Thermal correlation of the spin-½ Heisenberg antiferromagnet on the prismatic pentagonal lattice with two types of bond at T = 12

The infinite prismatic pentagonal lattice has sites A, B and C in each cell (x,y). With a bare letter meaning cell 0, the bonds of type 1 are the translates of A–B, A–B(−1,0), A–C(0,−1) and B–C; those of type 2 are the translates of C–C(1,0). Each site has Pauli matrices σ = (X, Y, Z), and H is the sum of σᵢ·σⱼ over bonds of type 1 and 2 σᵢ·σⱼ over bonds of type 2. Bound ⟨Z₁Z₂⟩, where spin 1 is on C and spin 2 is on C(1,0), in any equilibrium state at temperature T = 12 that has all of H's symmetries.

Bounds are rounded outwards (lower ones down, upper ones up), unless marked "about". Gaps come from the printed numbers.

In equilibrium no local operator a can lower the free energy, which gives the energy–entropy balance ⟨a†[H,a]⟩/T ≥ ⟨a†a⟩ ln(⟨a†a⟩/⟨aa†⟩). The right side is convex, and so at least its tangent (1 + t)⟨a†a⟩ − c⟨aa†⟩ whenever c ≥ eᵗ.

Number the nearby sites 3 = A(0,1), 4 = B, 5 = C(−1,0), 6 = A(1,1), 7 = B(1,0), 8 = C(2,0). Then [H, Z₁] = −2iY₁X₃ + 2iX₁Y₃ − 2iY₁X₄ + 2iX₁Y₄ − 4iY₁X₂ − 4iY₁X₅ + 4iX₁Y₂ + 4iX₁Y₅, and so on. Symmetry, with complex conjugation, reduces the averages needed below to m₁ = ⟨Z₁Z₂⟩, m₂ = ⟨Z₁Z₃⟩, m₃ = ⟨Z₂Z₃⟩ and m₄ = ⟨Z₂Z₅⟩. Each inequality is scaled to whole numbers.

For a lower bound:
a = X₂ − X₁ − iY₁Z₂ + iZ₁Y₂ has ⟨a†a⟩ = 4 − 12m₁, ⟨aa†⟩ = 4 + 4m₁ and ⟨a†[H,a]⟩ = 32 − 144m₁ − 48m₂ + 48m₃ + 48m₄, and with t = 3/2, c = 9/2 gives 8 + 27m₁ − 3m₂ + 3m₃ + 3m₄ ≥ 0.
The positive operator (1 − X₂X₅)(1 − Y₂Y₅) gives 1 − 3m₄ ≥ 0.
The positive operator (1 − X₂X₃)(1 − Y₂Y₃) gives 1 − 3m₃ ≥ 0.
Added with weights 1, 1, 1, these make 10 + 27m₁ − 3m₂ ≥ 0. As no m exceeds 1 in size, m₁ ≥ −13/27, about −0.481.

For an upper bound:
a = X₁X₂ + Y₁Y₂ + Z₁Z₂ has ⟨a†a⟩ = 3 − 6m₁, ⟨aa†⟩ = 3 − 6m₁ and ⟨a†[H,a]⟩ = −48m₁ − 48m₂ + 48m₃ + 48m₄, and with t = 0, c = 1 gives −m₁ − m₂ + m₃ + m₄ ≥ 0.
a = X₂ − X₁ + iY₁Z₂ − iZ₁Y₂ has ⟨a†a⟩ = 4 + 4m₁, ⟨aa†⟩ = 4 − 12m₁ and ⟨a†[H,a]⟩ = −32 − 80m₁ − 48m₂ − 16m₃ − 16m₄, and with t = 1/2, c = 5/3 gives −3 − 49m₁ − 6m₂ − 2m₃ − 2m₄ ≥ 0.
Added with weights 2, 1, these make −3 − 51m₁ − 8m₂ ≥ 0. As no m exceeds 1 in size, m₁ ≤ 5/51, about 0.098.

Imposing this for every a on k connected sites, at 12 equally spaced t up to ±1.1, with stationarity and positive density matrices on k + 1 sites, is a semidefinite program. Gaps are relative to the size of a 14-site cluster's uncertified −0.18.
k | shapes of k sites | unknown averages | m₁ ≥ | m₁ ≤ | gap | time
1 | 2 | 3 | −1.000 | 0.334 | 741% | 0.09 s
2 | 3 | 8 | −0.389 | −0.070 | 177% | 0.2 s
3 | 5 | 64 | −0.282 | −0.112 | 94% | 2 s

At k = 3, the range is [−0.667, 0.334] without the balance inequalities, [−0.667, −0.093] with only the negative t, [−0.282, −0.090] with only the positive t, and [−0.292, −0.107] with four t up to ±0.9. Leaving out stationarity changes neither end by as much as 0.001. At other temperatures, with the t spaced to suit, it is [−0.048, −0.039] at T = 48, [−0.111, −0.072] at T = 24, [−0.565, −0.107] at T = 6 and [−0.654, −0.043] at T = 3.